Second-order bounds on the C–P midpoint density in HCPH⁺

HCPH⁺ is linear, in the order H–C–P–H′ along z. It has C–H = 1.09 Å, C–P = 1.52 Å and P–H′ = 1.41 Å. Ĥ is the Coulomb Hamiltonian of 10 electrons (12 more are frozen) in 9 orbitals: 5σ² 6σ² 7σ² 2π⁴ of Hartree–Fock (RHF) in cc-pVDZ, and the span of their 4 most occupied MP2 natural virtuals. Its rounded integrals define a finite-basis problem, not the continuum one. Energies are in Eh, with totals counted from E(RHF) = −379.325 Eh. The Fock levels are 5σ −1.262 (48% on C), 6σ −1.031 (35% on P), 7σ −0.915 (38% on C), 2π −0.662 (55% on P), 3π −0.100 (55% on C), 8σ −0.021 (46% on P) and 9σ 0.335 (55% on H). Percentages are uncertified weights of orbitals on atoms and, below, of vectors in excitations i → a of the RHF determinant (only the largest are listed).

ψ is the lowest of 1436 ¹A₁ states (in C₂v), and A is the C–P midpoint density, the density of all electrons halfway between those nuclei (in a₀⁻³). Operators are projected on these states. Enclose ⟨A⟩ in ψ with a width quadratic in the error of the trial states φ: configuration interaction with at most a given number of unpaired electrons, the seniority. A sharp floor under the second level may be used. Bounds are rounded outwards. Widths are taken from the printed bounds; other table entries, intermediate steps and diagnostics use unrounded values.

As exceptions, shares of the width and ratios quoted in the text come from the printed numbers. The bound s on the sine of φ's angle to ψ is rounded up.

The one-electron matrix of A has the rounded eigenvalues 0 (×8), 0.1503, and the frozen electrons add 0.0053. Filling the unrounded ones from either end with 5 pairs gives A₋ = 0.005 ≤ A ≤ A₊ = 0.306. The second ¹A₁ level (94% 2π → 3π), rounded down, is β = 0.141. A verified Cholesky factorization of Ĥ − β plus a rank-one term proves that only ψ lies below it (this step needs the whole matrix, and is not timed below). Let E and a be the means in φ, r = (Ĥ − E)φ, σ = ‖r‖ and f = (A − a)φ. By Temple and Eckart, the sine of φ's angle to ψ is at most s = σ/√(σ² + (β − E)²).

For x ⊥ φ, subtracting [Ĥ, |x⟩⟨φ| − |φ⟩⟨x|] from A leaves ⟨A⟩ unchanged since ψ is an eigenstate (the hypervirial theorem). In φ, the mean becomes a′ = a − 2⟨r, x⟩ and the spread ρ = ‖f − Kx‖, where K is Ĥ − E projected off φ. Splitting ψ along and across φ then puts ⟨A⟩ between a′ ∓ 2sρ + s²(A∓ − a′ ∓ 2σ‖x‖), and solving Kx ≈ f removes the term linear in s.

Seniority 6 has E = −0.1326 and σ = 0.02952, so s = 0.02952/√(0.02952² + 0.2736²) ≈ 0.108. It has a = 0.22308, ‖f‖ = 0.09271 and ⟨r, f⟩ = 2.14×10⁻⁷. On f, K has mean 1.0560 and root mean square 1.0900, so the best multiple is x = (1.0560/1.0900²) f = 0.889 f, with ρ = 0.09271×√(1 − (1.0560/1.0900)²) ≈ 0.0230. With x minimizing ρ among m vectors f, Kf, …:
m | ms | ρ | ‖x‖ | a′ | 2sρ | lower | upper
0 | – | 0.0927 | 0 | 0.22308 | 0.0199 | 0.200 | 0.244
1 | 14 | 0.0230 | 0.0824 | 0.22308 | 0.00493 | 0.215 | 0.230
2 | 30 | 0.0118 | 0.0917 | 0.22305 | 0.00254 | 0.2179 | 0.2267
4 | 47 | 0.00485 | 0.0981 | 0.22306 | 0.00104 | 0.2194 | 0.2252
8 | 70 | 0.000679 | 0.101 | 0.22306 | 0.000146 | 0.2203 | 0.2243
16 | 110 | 1.31×10⁻⁵ | 0.101 | 0.22306 | 2.80×10⁻⁶ | 0.2204 | 0.2241

At m = 8 the bounds are 0.22306 − 0.000146 − 0.0115×(0.2181 + 0.0060) and 0.22306 + 0.000146 + 0.0115×(0.0829 + 0.0060). The two terms in ρ are then 7.3% of the width, against 90% at m = 0. The last x is 23% 5σ → 9σ, 22% 7σ → 8σ and 19% 7σ → 9σ, and its largest contributions to a′ − a are −1.2×10⁻⁵ (6σ 7σ 2π² → 3π² 8σ 9σ), −9.9×10⁻⁶ (5σ 6σ 2π² → 3π² 8σ 9σ) and −4.5×10⁻⁶ (5σ 7σ 2π² → 3π² 8σ 9σ).

Diagonalization gives 0.2230, from which these errors are counted. Each row uses the first m within 15% of its best width (before clipping to A's range), and the last column divides its width by 0.00486, the distance from RHF's 0.22791 to the uncertified true 0.22305 (A₋ or A₊ marks a bound no better than that):
φ | dimension | σ | s | error of a | of the last a′ | width at m = 0 | m used | lower | upper | relative width
RHF | 1 | 0.427 | 0.950 | 0.0049 | 0.0010 | 0.30 | 2 | A₋ | A₊ | 62
seniority 0 | 126 | 0.306 | 0.831 | 0.0046 | 0.0015 | 0.30 | 2 | 0.01 | A₊ | 61
seniority 2 | 546 | 0.266 | 0.777 | 0.0035 | 0.0017 | 0.30 | 2 | 0.04 | A₊ | 55
seniority 4 | 1066 | 0.0573 | 0.206 | 6.0×10⁻⁵ | 2.3×10⁻⁵ | 0.090 | 8 | 0.212 | 0.228 | 3.3
seniority 6 | 1366 | 0.0295 | 0.108 | 3.3×10⁻⁵ | 7.8×10⁻⁶ | 0.044 | 8 | 0.2203 | 0.2243 | 0.82

From seniority 0 to seniority 6, s falls 7.7-fold, the plain width 6.8-fold and the corrected one 74-fold. The RHF value, 0.22791, is first excluded by seniority 6, and that proves that correlation in this space lowers ⟨A⟩ by 0.0038 to 0.0076 a₀⁻³. Of the uncertified shift, −0.00486, changes of occupation (chiefly 5σ −0.021, 7σ −0.022, 2π −0.176, 3π +0.174 and 8σ +0.042) supply −0.00146. The other −0.00340 is off-diagonal, A_pq times the density matrix, with its largest terms from 5σ–8σ (2×0.0272×(−0.0220) ≈ −0.0012), 5σ–7σ (2×0.0538×(−0.00806) ≈ −0.00087) and 7σ–8σ (2×0.0210×(−0.0192) ≈ −0.00081).

Changing C–P from 1.52 Å, with new orbitals, seniority 6 gives:
C–P | RHF | range | s | m | ρ | a′ | lower | upper
1.30 Å | 0.311 | [0.025, 0.431] | 0.078 | 8 | 0.00059 | 0.3067 | 0.3048 | 0.3076
1.80 Å | 0.1513 | [0, 0.222] | 0.17 | 8 | 0.00077 | 0.1461 | 0.1416 | 0.1486
2.10 Å | 0.0934 | [0, 0.156] | 0.25 | 8 | 0.00051 | 0.088 | 0.082 | 0.093
2.40 Å | 0.0543 | [0, 0.105] | 0.53 | 8 | 0.00071 | 0.050 | 0.034 | 0.068

So ⟨A⟩ falls at each step from 1.30 Å to 2.40 Å.